The scattering parameter of the finite-range potential r²(1 − r) in four dimensions, ℓ = 0, bounded by its Born series

In the continuum in four dimensions, H = −∇² + g v(r) (ħ = 1, mass ½), with v(r) = r²(1 − r) for r < 1 and v = 0 beyond. At zero energy and ℓ = 0 the radial function R approaches 1 − a/r². How tightly do N Born terms confine a at g = −31 and g = 600, and what changes with ℓ = 1?

Bounds are rounded outwards (lower ones down, upper ones up), as is the limit on the eigenvalues x, but coefficients in formulas go to the nearest. Percentages, except shares of μ, come from the printed numbers.

Expand R = Σ(−g)ⁿfₙ from the free solution f₀ = 1. Later orders are bounded and solve −fₙ₊₁″ − 3fₙ₊₁′/r = v fₙ with fₙ₊₁′(1) = −2fₙ₊₁(1). Then a = m₀g − m₁g² + m₂g³ − …, with mₙ = fₙ₊₁(1).

v f₀ = r² − r³
f₁ = 1/40 − r⁴/24 + r⁵/35
m₀ = 1/84 ≈ 0.01190476
v f₁ = r²/40 − r³/40 − r⁶/24 + 59r⁷/840 − r⁸/35
f₂ = 299/604800 − r⁴/960 + r⁵/1400 + r⁸/1920 − 59r⁹/83160 + r¹⁰/4200
m₁ = 1/4620 ≈ 0.0002164502
m₂ = 3211/791683200, m₃ ≈ 7.628665×10⁻⁸, m₄ ≈ 1.435612×10⁻⁹, m₅ ≈ 2.701835×10⁻¹¹, m₆ ≈ 5.084937×10⁻¹³

These are moments of a positive measure μ on the eigenvalues x of the Birman–Schwinger kernel K = √v (−∇²)⁻¹ √v, and a = ∫ g dμ/(1 + gx). Here Tr K = 1/40 = 0.025, which exceeds each x, so 0 < x < 1/40. For g > −40, Jensen's inequality for dμ shows that (g/84)/(1 + g/55) is below a for repulsion and above it for attraction. For x dμ it gives a ≤ g/84 − (g²/4620)/(1 + 3211g/171360). For (1 − 40x)dμ, whose mean is (m₁ − 40m₂)/(m₀ − 40m₁) = 1073/64260, it gives a ≥ (459g/46948)/(1 + 1073g/64260) + (1049g/492954)/(1 + g/40). With m₀m₂ − m₁² = 1049/731515276800, m₀m₃ − m₁m₂ ≈ 3.0271×10⁻¹¹ and m₁m₃ − m₂² ≈ 6.1814×10⁻¹⁴, the two-point Gauss rule sharpens the first formula to (g/84 + 0.0000348490g²)/(1 + 35341g/1674204 + 0.0000431056g²). Decimals are shown rounded, while these formulas, the Born sums and the bounds use unrounded ones. The tables use such rules for N moments, fixing nodes at the ends of the range as needed (Radau, Lobatto), and gaps are relative to a as found by direct integration.

At g = −31 the sector has no bound state, since 31 < 40:
N | Born sum | lower | upper | gap
1 | −0.3690 | −1.641 | −0.369 | 147%
2 | −0.5771 | −1.294 | −0.845 | 52%
3 | −0.6979 | −0.922 | −0.8653 | 6.5%
4 | −0.7683 | −0.8720 | −0.866981 | 0.58%
5 | −0.8094 | −0.867066 | −0.86700091 | 0.0075%
Direct integration (uncertified) gives −0.86700143, so the four-term sum misses by 11% and the Gauss rule by 0.0024%.

At g = 600 the series diverges, its radius being below m₀/m₁ ≈ 55.00:
N | Born sum | lower | upper | gap
1 | 7.143 | 0.446 | 7.15 | 985%
2 | −70.78 | 0.599 | 2.28 | 247%
3 | 805.3 | 0.612 | 0.779 | 25%
4 | −9081 | 0.6746 | 0.763 | 13%
5 | 102600 | 0.6752 | 0.6830 | 1.1%
6 | −1158000 | 0.68034 | 0.6828 | 0.36%
7 | 1.308×10⁷ | 0.68036 | 0.680565 | 0.030%
Direct integration (uncertified) gives 0.680527, so the upper bound has 93% of the slack at N = 4. The hard sphere's a ≤ 1 beats the upper bound up to N = 2.

With ℓ = 1, R approaches r − a/r³, R/r = Σ(−g)ⁿfₙ, f₀ = 1 and −fₙ₊₁″ − 5fₙ₊₁′/r = v fₙ with fₙ₊₁′(1) = −4fₙ₊₁(1):
v f₀ = r² − r³
f₁ = 1/80 − r⁴/32 + r⁵/45
m₀ = 1/288 ≈ 0.003472222
v f₁ = r²/80 − r³/80 − r⁶/32 + 77r⁷/1440 − r⁸/45
f₂ = 227/2073600 − r⁴/2560 + r⁵/3600 + r⁸/3072 − 77r⁹/168480 + r¹⁰/6300
m₁ = 5/209664 ≈ 0.00002384768
m₂ ≈ 1.775047×10⁻⁷, m₃ ≈ 1.342816×10⁻⁹
Now Tr K = 1/80 = 0.0125 and Tr K² = 13/207360 ≈ 0.000062693, so 0 < x < 1/126. For g > −126, 0.000778405g/(1 + 0.00317081g) + 0.00269382g/(1 + g/126) ≤ a ≤ g/288 − (5g²/209664)/(1 + 49853g/6697728). At g = −31 that is −0.137520 ≤ a ≤ −0.137430, around the integrated −0.13746658, a gap of 0.065% instead of 6.5%. The Gauss rule (g/288 + 7.46520×10⁻⁶ g²)/(1 + 0.00901811g + 0.0000108162g²) gives a ≤ −0.13746619. Numerically, the largest x is 1/131.5 instead of 1/53.13, and its share of μ 88% instead of 96%.